Li₂⁵⁺ at a bond length of 5, lowest πg state: a lower bound from the local energy, built term by term

An electron moves around two fixed nuclei on the z axis: A, of charge 3, at z = −2.5, and B, of charge 3, at z = 2.5. Its distances are a from A and b from B. E is the lowest level with angular momentum 1 about the z axis that is odd in z. In atomic units, without the constant Coulomb energy between A and B,
  H = −∇²/2 + V, with V = −3/a − 3/b.
A large variational calculation gives E ≈ −1.70018 (computed), and the continuum for this symmetry starts at 0. The task is to prove a lower bound without a basis set.

Use the prolate spheroidal coordinates λ = (a + b)/5 and μ = (a − b)/5, and let p = λ² − μ², so that λ ≥ 1, −1 ≤ μ ≤ 1 and V = −12λ/(5p). The lowest state is unique and has no nodes beyond those that its symmetry forces, so it is χ times a function of λ and μ that is even in μ, where χ = (x + iy)z. As ∇²χ = 0, ∇²(χf) = χΔf, where Δf = ∇²f + 2∇χ·∇f/χ. Then
  |∇λ|² = 4(λ² − 1)/(25p), |∇μ|² = 4(1 − μ²)/(25p), ∇λ·∇μ = 0, Δλ = 24λ/(25p) − 8/(25λp), Δμ = 8/(25μp) − 24μ/(25p).

The local energy of φ = χ exp(−S) is
  W = Hφ/φ = V + ΔS/2 − |∇S|²/2.
For any state ψ of this form, integration by parts gives ⟨ψ|H − W|ψ⟩ = ∫|∇ψ − ψ∇φ/φ|²/2 ≥ 0, so E ≥ inf W (Barta's inequality). Here S must be finite inside the region. It may have cusps, but no kink across a surface, which would add a delta function to W. W is concave in the coefficients of S, so optimizing them is a convex problem with one constraint for each configuration, and only a few constraints are active. Adding a multiple of f to S changes W at the rate Δf/2 − ∇S·∇f. It can raise the best bound by at most its coefficient times the sum of these rates, weighted by the active constraints' Lagrange multipliers. Limits are for ε → 0⁺. Where W diverges, the constraint is that its leading coefficient is not negative, and the rates are those of that coefficient. The rates use the printed coefficients. Multipliers and optimized values are only computed. The multipliers add up to 1, apart from those where W diverges, and negligible ones are left out. “Proved” means that W ≥ the bound, with its denominators cleared, was verified rigorously for all configurations by Bernstein subdivision. Proved bounds are rounded down, and the gaps and their percentages come from the bounds and E as printed.

Start with S = αλ, for which
  W = −4α/(25λp) − 2α²(λ² − 1)/(25p) + 12(α − 5)λ/(25p).
With α = 7.5, E ≥ −4.5 is proved, which leaves a gap of 2.8 to the computed E.
At the optimum, the active constraints are:
  (1) λ = 1/ε + 1, μ = 0 (far away, in the midplane): W → −2α²/25, multiplier 1
  (2) λ = 1 + ε, μ = 1 (at B): εW → 4α/25 − 6/5, multiplier 7.5

Each new term comes from a scan of simple ones, with constants sized from the variational wave function. Every candidate in turn is added, with all the coefficients roughly optimized, and one is picked by how much of the gap it closes, with a penalty for a long Δf. The other candidates shown are sampled afterwards, favouring those that gain, but leaving out any that beat it or nearly tie. Pairs of the candidates shown are tried too, though some may be skipped. A pair is kept only if it looks clearly better than those tried that include the term picked and have no tiny coefficient. The search also tries dropping a term that it added earlier, or changing any constant in it. These tries are reported only when they are adopted.

Round 1. About 14 candidates are tried for a term βf, including these:
  f = μ², Δf = 8(3 − 7μ²)/(25p).
  f = μ²/(2 + μ²), Δf = (8(3 − 7μ²)/(2 + μ²) + 8(11μ⁴ − 7μ²)/(2 + μ²)² + 32(μ⁴ − μ⁶)/(2 + μ²)³)/(25p).
  f = ln(0.5 + λ), Δf = (−8/(λ(0.5 + λ)) + 24λ/(0.5 + λ) − 4(λ² − 1)/(0.5 + λ)²)/(25p).
  f = 1/λ², Δf = −8(1/λ⁴ + 3/λ²)/(25p).
  f = λ/(1 + λ), Δf = 8(2λ − 1)/(25λ(1 + λ)(λ² − μ²)).
With all the coefficients optimized again:
  f | rates at (1), (2) | weighted sum | best β | bound
  μ² | 0, −0.32 | −2.4 | −1.5 | −1.86
  μ²/(2 + μ²) | 0, −0.071 | −0.53 | −5.4 | −2.07
  ln(0.5 + λ) | 0, 0.11 | 0.83 | 2.0 | −3.53
  1/λ² | 0, −0.32 | −2.4 | −0.51 | −3.61
  λ/(1 + λ) | 0, 0.04 | 0.3 | 3.5 | −3.53
Keep μ², so that S = αλ + βμ².
With β = −1.5 and α = 4.82, E ≥ −1.861 is proved, which leaves a gap of 0.16.
At the optimum, the active constraints are:
  (1) λ = 21, μ = 1 (on the axis, 50 from B): W = −2α²/25 + 661α/28875 − 2β/1375 − 63/550, multiplier 0.53
  (2) λ = 1, μ = 0.79 (between A and B, 0.53 from B): multiplier 0.47
Constraint (1) lies on μ = 1, where
  W = −2α²/25 − 4α/(25λ(λ² − 1)) − 16β/(25(λ² − 1)) + 12(α − 5)λ/(25(λ² − 1)).

Round 2. About 12 candidates are tried for a term γf, including these:
  f = ln(0.5 + λ).
  f = 1/λ².
  f = 1/(2 + μ) + 1/(2 − μ), Δf = −96(4 − 9μ² + μ⁴)/(25(λ² − μ²)(μ² − 4)³).
  f = μ⁴/λ², Δf = 8(10μ²/λ² − μ⁴/λ⁴ − 21μ⁴/λ²)/(25p).
One more from the sample is left out, because its weighted sum of rates is unreliable.
With all the coefficients optimized again:
  f | rates at (1), (2) | weighted sum | best γ | bound
  ln(0.5 + λ) | −0.035, 0.57 | 0.25 | 1.2 | −1.735
  1/λ² | 0.00016, −1.7 | −0.80 | −0.19 | −1.739
  1/(2 + μ) + 1/(2 − μ) | −0.00065, 0.047 | 0.022 | 1.7 | −1.831
  μ⁴/λ² | 0.00016, −0.24 | −0.11 | −0.32 | −1.827
Keep ln(0.5 + λ), so that S = αλ + βμ² + γ ln(0.5 + λ).
With γ = 1.2, β = −1.4 and α = 4.17, E ≥ −1.736 is proved, which leaves a gap of 0.036.
At the optimum, the active constraints are:
  (1) λ = 1.382, μ = 0.79 (1.5 from B): multiplier 0.88
  (2) λ = 1, μ = 0.79 (between A and B, 0.53 from B): multiplier 0.12
Constraint (2) lies on λ = 1, where
  W = 4β/25 − 8β²μ²/25 + 4(6α + 6β + 4γ − 45)/(75(1 − μ²)) − 24βμ²/(25(1 − μ²)).

Round 3. About 7 candidates are tried for a term δf, including these:
  f = μ²/(2 + μ²).
  f = μ⁴/λ².
  f = 1/λ².
One more from the sample is left out, because its weighted sum of rates is unreliable.
With all the coefficients optimized again:
  f | rates at (1), (2) | weighted sum | best δ | bound
  μ²/(2 + μ²) | −0.015, −0.051 | −0.019 | −1.8 | −1.704
  μ⁴/λ² | 0.13, −0.29 | 0.080 | 0.067 | −1.732
  1/λ² | 0.18, −1.7 | −0.046 | −0.070 | −1.732
Keep μ²/(2 + μ²), so that S = αλ + βμ² + γ ln(0.5 + λ) + δμ²/(2 + μ²).
With δ = −1.84, γ = 1.1, β = −0.8998 and α = 4.171, E ≥ −1.7045 is proved, which leaves a gap of 0.0043.
At the optimum, the active constraints are:
  (1) λ = 1.387, μ = 0.82 (1.4 from B): multiplier 0.67
  (2) λ = 1.39, μ = 0 (in the midplane): multiplier 0.23
  (3) λ = 1, μ = 0.82 (between A and B, 0.45 from B): multiplier 0.1
Constraint (2) lies on μ = 0, where
  W = −4α/(25λ³) + 6(2β + δ)/(25λ²) + 12(α − 5)/(25λ) − 4γ/(25λ³(0.5 + λ)) + 12γ/(25λ(0.5 + λ)) − 2γ(λ² − 1)/(25λ²(0.5 + λ)²) − 2(α + γ/(0.5 + λ))²(λ² − 1)/(25λ²).

Round 4. Try other constants in the term ln(0.5 + λ), written as ln(k + λ):
  k = 0.1: −1.7032
  k = 0.2: −1.7035
  k = 1: −1.7051
  k = 3: −1.7065
Keep k = 0.1, so that S = αλ + βμ² + γ ln(0.1 + λ) + δμ²/(2 + μ²).
With δ = −1.84, γ = 0.66, β = −0.898 and α = 4.306, E ≥ −1.7034 is proved, which leaves a gap of 0.0032.
At the optimum, the active constraints are:
  (1) λ = 1.38, μ = 0.82 (1.4 from B): multiplier 0.67
  (2) λ = 1.38, μ = 0 (in the midplane): multiplier 0.23
  (3) λ = 1, μ = 0.82 (between A and B, 0.45 from B): multiplier 0.1

Round 5. About 5 candidates are tried for a term ηf, including these:
  f = μ²/(0.5 + μ²), Δf = 48(1 − 3μ² − 2μ⁴)/(25(1 + 2μ²)³(λ² − μ²)).
  f = μ⁴/λ².
  f = 1/λ².
  f = 1/(1.3 + μ) + 1/(1.3 − μ), Δf = −24960(169 − 361μ² + 100μ⁴)/((100μ² − 169)³(λ² − μ²)).
With all the coefficients optimized again:
  f | rates at (1), (2), (3) | weighted sum | best η | bound
  μ²/(0.5 + μ²) | −0.057, 0.50, −0.22 | 0.055 | 0.039 | −1.7025
  μ⁴/λ² | 0.101, 0, −0.756 | −0.0079 | no gain (meaning under about 1% of what is left to gain)
  1/λ² | 0.184, 0.119, −1.95 | −0.044 | −0.056 | −1.7014
  1/(1.3 + μ) + 1/(1.3 − μ) | 0.13, 0.23, 0.50 | 0.19 | 0.0038 | −1.7025
Keep 1/λ², so that S = αλ + βμ² + γ ln(0.1 + λ) + δμ²/(2 + μ²) + η/λ².
With η = −0.06, δ = −1.83, γ = 0.346, β = −0.901 and α = 4.4768, E ≥ −1.7015 is proved, which leaves a gap of 0.0013.

In all, S = 4.4768λ − 0.901μ² + 0.346 ln(0.1 + λ) − 1.83μ²/(2 + μ²) − 0.06/λ²
gives E ≥ −1.7015. The gap is 0.047% of the first one, and 0.078% of the binding energy. Optimized, all the terms give −1.70144, and leaving out one that was added earlier would give:
  without μ²: −1.90
  without ln(0.1 + λ): −1.7075
  without μ²/(2 + μ²): −1.732